Counting the bound states of a Hulthén potential with exponential terms

A particle in three dimensions has H = −∇² + V with V = −4/(e^r − 1) + 2e^(−r) (ħ²/2m = 1). How many levels E₀ < E₁ < … lie below the continuum among s states? Also enclose the highest of them.

Bounds are rounded outwards (lower ones down, upper ones up). Gaps and percentages come from the rounded numbers as printed.

All levels below are those among s states. On u = rψ, with u(0) = 0, H acts as −u″ + Vu. Put z = 1 − e^(−r) ∈ (0, 1), so that z′ = 1 − z and V = −4/z + 6 − 2z. The continuum starts at 0, which is also the min–max value of any level that doesn't exist.

The Hulthén potential V₀ = −4/z has levels eₙ = −(4 + (n + 1)²)²/(2n + 2)² while (n + 1)² < 4, and a continuum from −4. Since
  V − V₀ − 4 = 2 − 2z = 2(1 − z) ≥ 0
min–max gives E₁ ≥ −4 + 4 = 0. So there is at most one level among s states.

The state u = z e^(−ar) has ⟨zⁿ⁺¹⟩/⟨zⁿ⟩ = (n + 3)/(2a + n + 3), and kinetic energy a(a + 1). So ⟨H⟩ = a(a + 1) − 4(a + 1) + 6 − 6/(2a + 3), which has a minimum near a = 1.31, and a = 4/3 gives E₀ ≤ 28/9 − 28/3 + 6 − 18/17 = −196/153 < −1.281. That is below 0, so the count among s states is exactly one.

For real W(r), integrating ‖u′ + Wu‖² by parts gives H = A†A + U, with A = d/dr + W and U = V + W′ − W² (it is enough to treat u that vanish near r = 0). As A†A ≥ 0, E₀ ≥ inf U, and a number lies under U if the difference can be written with no negative term. With W = a/z + b, U = −(a² + a)/z² + (−2ab + a − 4)/z + 6 − b² − 2z, and inf U is largest near a = −0.922 and b = 2.22. For W = 11/5 − 9/(10z),
  W′ = 9/(10z²) − 9/(10z) and W² = 81/(100z²) − 99/(25z) + 121/25
  U = 9/(100z²) − 47/(50z) + 29/25 − 2z
  z²(U + 7/4) = 9/100 − 47z/50 + 291z²/100 − 2z³ = (z − 1/5)²(25/12 − 2z) + (2/75)(z − 1/2)² ≥ 0
so E₀ ≥ −7/4 = −1.75.

So −1.750 ≤ E₀ ≤ −1.281, a gap of 36% of its binding energy. Numerically (uncertified) E₀ ≈ −1.2866. On the same scale the lower bound misses it by 36%, and the upper by 0.44%.